A particle in a wavy disc with the harmonics 3 and 4

A hard wall follows (0.8ρ cos t, ρ sin t), with ρ = 1 + 0.1 cos 3t + 0.05 cos 4t. Bound the lowest eigenvalue λ of the continuum −∇² inside.

Bounds, including those on the sums u and v, are rounded outwards (lower ones down, upper ones up). Percentages come from the printed bounds.

The area is 0.805π, so Faber–Krahn gives λ ≥ 7.184. In polar coordinates, these two sums solve −∇²ψ = k²ψ exactly, for k = 2.71 and 2.83:

u = J₀(2.71r) + 0.08 J₁(2.71r) cos θ − 0.26 J₂(2.71r) cos 2θ + 0.57 J₃(2.71r) cos 3θ + 0.86 J₄(2.71r) cos 4θ
v = J₀(2.83r) + 0.01 J₁(2.83r) cos θ − 0.22 J₂(2.83r) cos 2θ + 0.56 J₃(2.83r) cos 3θ + 0.67 J₄(2.83r) cos 4θ

Along the part of the wall that symmetry doesn't repeat, with each term rounded to four decimals and left out if that gives zero:

t | r, θ | u on the wall | v on the wall
0° | 0.920, 0.0° | −0.0450 + 0.0399 − 0.1157 + 0.1227 + 0.0629 = 0.0648 | −0.0985 + 0.0047 − 0.1011 + 0.1321 + 0.0565 = −0.0063
15° | 0.893, 18.5° | −0.0078 + 0.0391 − 0.0901 + 0.0651 + 0.0156 = 0.0219 | −0.0617 + 0.0046 − 0.0790 + 0.0702 + 0.0141 = −0.0518
30° | 0.833, 35.8° | 0.0786 + 0.0355 − 0.0333 − 0.0295 − 0.0359 = 0.0154 | 0.0248 + 0.0043 − 0.0294 − 0.0320 − 0.0325 = −0.0648
45° | 0.796, 51.3° | 0.1340 + 0.0281 + 0.0221 − 0.0794 − 0.0346 = 0.0702 | 0.0809 + 0.0034 + 0.0196 − 0.0864 − 0.0314 = −0.0139
60° | 0.835, 65.2° | 0.0762 + 0.0183 + 0.0686 − 0.0951 − 0.0072 = 0.0608 | 0.0223 + 0.0022 + 0.0606 − 0.1031 − 0.0065 = −0.0245
75° | 0.943, 77.9° | −0.0752 + 0.0081 + 0.1075 − 0.0765 + 0.0453 = 0.0092 | −0.1281 + 0.0009 + 0.0936 − 0.0822 + 0.0407 = −0.0751
90° | 1.050, 90.0° | −0.2033 + 0.1249 + 0.0965 = 0.0181 | −0.2502 + 0.1068 + 0.0859 = −0.0575
105° | 1.082, 102.1° | −0.2366 − 0.0061 + 0.1149 + 0.1003 + 0.0704 = 0.0429 | −0.2807 − 0.0007 + 0.0976 + 0.1061 + 0.0625 = −0.0152
120° | 1.025, 114.8° | −0.1764 − 0.0140 + 0.0803 + 0.1476 − 0.0143 = 0.0232 | −0.2251 − 0.0016 + 0.0689 + 0.1572 − 0.0127 = −0.0133
135° | 0.924, 128.7° | −0.0508 − 0.0248 + 0.0255 + 0.1114 − 0.0577 = 0.0036 | −0.1042 − 0.0029 + 0.0223 + 0.1199 − 0.0519 = −0.0168
150° | 0.833, 144.2° | 0.0786 − 0.0355 − 0.0333 + 0.0295 − 0.0359 = 0.0034 | 0.0248 − 0.0043 − 0.0294 + 0.0320 − 0.0325 = −0.0094
165° | 0.778, 161.5° | 0.1623 − 0.0430 − 0.0781 − 0.0472 + 0.0097 = 0.0037 | 0.1099 − 0.0053 − 0.0694 − 0.0515 + 0.0088 = −0.0075
180° | 0.760, 180.0° | 0.1896 − 0.0458 − 0.0952 − 0.0790 + 0.0325 = 0.0021 | 0.1379 − 0.0056 − 0.0847 − 0.0862 + 0.0295 = −0.0091

A fine grid with a bound on the second derivative proves u ≥ 0.0021 and v ≤ −0.0061 on the whole wall. As v(0) = 1, a nodal domain of v lies inside, so λ ≤ 2.83² = 8.0089. If u were negative somewhere inside, that nodal domain would have the level 2.71², and so by Faber–Krahn an area of at least 0.7874π. For r ≤ 0.15, |Jₘ(x)| ≤ (x/2)ᵐ/m! gives u ≥ J₀(0.4065) − 0.023 > 0. The remaining area 0.7825π is too small. So u is positive, and by Barta λ ≥ 2.71² = 7.3441. Linear programs for the coefficients, which must leave a margin for the gaps in the grid, give:

highest order | lower | upper | gap/upper | time
0 | 4.9 | 10.1 | 51% | 0.2 s
1 | 5.10 | 9.45 | 46% | 0.5 s
2 | 6.26 | 9.26 | 32% | 0.4 s
4 | 7.38 | 7.92 | 6.8% | 0.5 s
7 | 7.53 | 7.77 | 3.1% | 0.8 s
11 | 7.611 | 7.693 | 1.1% | 1.1 s
17 | 7.638 | 7.666 | 0.37% | 1.6 s

The best lower bound, 7.638, beats Faber–Krahn by 6.3%.